SU(4) electrons at fillings 2/5, 3/5 and 3/2 of a Landau level that is 90% n = 1 and 10% n = 0, with Yukawa repulsion

Electrons with four degenerate flavours on the infinite plane are confined to a Landau level that is 90% n = 1 and 10% n = 0, with ν particles per flux quantum. Lengths are in magnetic lengths ℓ, and energies in e²/ℓ. The pair potential is v(r) = exp(−r)/r, with transform v̂(k) = 2π/√(k² + 1). The level's form factor is F = 1 − (9/20)x, with x = k². We bound ε, the least interaction energy per particle less the uniform mean field, over all flavour states, in this projected model.

Bounds are rounded outwards: lower ones and their terms down, and upper ones (the trial states' energies) up. Gaps and percentages come from the printed numbers.

The guiding centres Rⱼ have a structure factor s = ⟨|Σⱼ exp(ik·Rⱼ)|²⟩/N ≥ 0, averaged over angles and without the mean density's peak. Write x = k² and [f] = ∫s f exp(−x/2) dx. A particle has on average aₘ = 2ν − 2(−1)ᵐ + [Lₘ] ≥ 0 partners of relative angular momentum m, with Laguerre's Lₘ(x). Swapping a pair's flavours gives −(−1)ᵐ, so the SU(4) generators' structure factor, also nonnegative, has moments [Lₘ]′ = 15/2 − (5/4)aₘ for even m and −15/2 + (3/4)aₘ for odd m. With U = (1 − (9/20)x)² v̂/(4π), ε = ε₀ + [U]/2, where ε₀ = −½∫U exp(−x/2) dx = −0.213115, rounded down. Since s ≥ 0, any W ≤ U has [W] ≤ [U], and any Y ≥ 0 has [Y] ≥ 0. A certificate is a W whose moment the constraints bound from below. Interval arithmetic proves each inequality for all x > 0.

ν = 2/5.
W = 0.057675L₀ + 0.0655L₂ + 0.0055L₃ = 0.128675 − 0.1475x + 0.082x²/2 − 0.0055x³/6 ≤ U
Y = 0.0001L₀ ≥ 0

x | 0.5 | 1 | 2 | 2.9 | 4 | 7 | 11.7 | 15
U | 0.2452 | 0.1069 | 0.0029 | 0.0236 | 0.1431 | 0.8172 | 2.552 | 4.133
W | 0.0651 | 0.0213 | −0.0097 | 0.0234 | 0.1360 | 0.7908 | 2.547 | 4.047
Y | 0.0001 | 0.0001 | 0.0001 | 0.0001 | 0.0001 | 0.0001 | 0.0001 | 0.0001

So [W] − [Y]′ = 0.2346 − 0.25735ν + 0.0578a₀ + 0.0655a₂ + 0.0055a₃, and ε ≥ −0.21312 + 0.06583 = −0.14729.

ν = 3/5.
W = 0.057075L₀ + 0.0633L₂ + 0.0046L₃ = 0.124975 − 0.1404x + 0.0771x²/2 − 0.0046x³/6 ≤ U
Y = 0.0001L₀ ≥ 0

x | 0.5 | 1 | 2 | 2.8 | 4 | 7 | 10 | 13.7
U | 0.2452 | 0.1069 | 0.0029 | 0.0173 | 0.1431 | 0.8172 | 1.847 | 3.479
W | 0.0643 | 0.0224 | −0.0078 | 0.0173 | 0.1311 | 0.7682 | 1.809 | 3.466
Y | 0.0001 | 0.0001 | 0.0001 | 0.0001 | 0.0001 | 0.0001 | 0.0001 | 0.0001

So [W] − [Y]′ = 0.2308 − 0.24995ν + 0.0572a₀ + 0.0633a₂ + 0.0046a₃, and ε ≥ −0.21312 + 0.04041 = −0.17271.

ν = 3/2. No short certificate was found that gains much.

Upper bounds come from Hartree–Fock states with full flavours and one partly filled. Uniform occupation f of a flavour gives its particles fε₀.

State | ν = 2/5 | ν = 3/5 | ν = 3/2
uniform occupation | −0.0852 | −0.1278 | −0.1775
stripes | −0.1187 (period 4.5) | −0.1502 (period 4.5) | −0.1870 (period 4.5)
triangular Wigner crystal | −0.1216 | −0.1521 (of holes) | −0.1866
triangular crystal of 2-particle bubbles | −0.1182 | −0.1498 (of holes) | −0.1873
triangular crystal of 3-particle bubbles | −0.1042 | −0.1405 (of holes) | −0.1851

Optimized lower bounds follow, first from the pair constraints up to a given m, and last with one group of them left out.

Constraints | ν = 2/5 | ν = 3/5 | ν = 3/2 | Time
s ≥ 0 alone | −0.2132 | −0.2132 | −0.2132 | –
m ≤ 1 | −0.2132 | −0.2132 | −0.2132 | 0.03 s
m ≤ 3 | −0.1468 | −0.1722 | −0.2132 | 0.05 s
m ≤ 5 | −0.1468 | −0.1722 | −0.2132 | 0.07 s
m ≤ 7 | −0.1465 | −0.1721 | −0.2132 | 0.08 s
m ≤ 11 | −0.1463 | −0.1721 | −0.2132 | 0.1 s
m ≤ 15 | −0.1463 | −0.1721 | −0.2132 | 0.2 s
m ≤ 19 | −0.1463 | −0.1721 | −0.2132 | 0.2 s
m ≤ 18 without aₘ ≥ 0 | −0.2132 | −0.2132 | −0.2132 | –
m ≤ 19 without the flavour channel | −0.1463 | −0.1721 | −0.2132 | –

With gaps relative to the best trial energy:
At ν = 2/5, −0.1463 ≤ ε ≤ −0.1216 (20%); at maximal polarization, the pair constraints of the one partly filled flavour give ε ≥ −0.1427.
At ν = 3/5, −0.1721 ≤ ε ≤ −0.1521 (13%); at maximal polarization, the pair constraints of the one partly filled flavour give ε ≥ −0.1662.
At ν = 3/2, −0.2132 ≤ ε ≤ −0.1873 (14%); at maximal polarization, the pair constraints of the one partly filled flavour give ε ≥ −0.1936.

The first amplitudes at the relaxations' optima are uncertified, and 0 means under 0.0005. They're left out for ν = 3/2.

m | 0 | 1 | 2 | 3 | 4 | 5 | 6 | 7
pseudopotential Vₘ | 0.208 | 0.0899 | 0.121 | 0.0377 | 0.0176 | 0.00949 | 0.00555 | 0.00343
ν = 2/5: aₘ with pair constraints | 0 | 0.09 | 0 | 0 | 4.78 | 1.31 | 0 | 0
in the best trial state | 0 | 0.59 | 0 | 2.01 | 0 | 2.12 | 0 | 1.28
ν = 3/5: aₘ with pair constraints | 0 | 1.55 | 0 | 0 | 5.83 | 0 | 0 | 1.59
in the best trial state | 0 | 1.72 | 0 | 2.67 | 0 | 2.74 | 0 | 2.19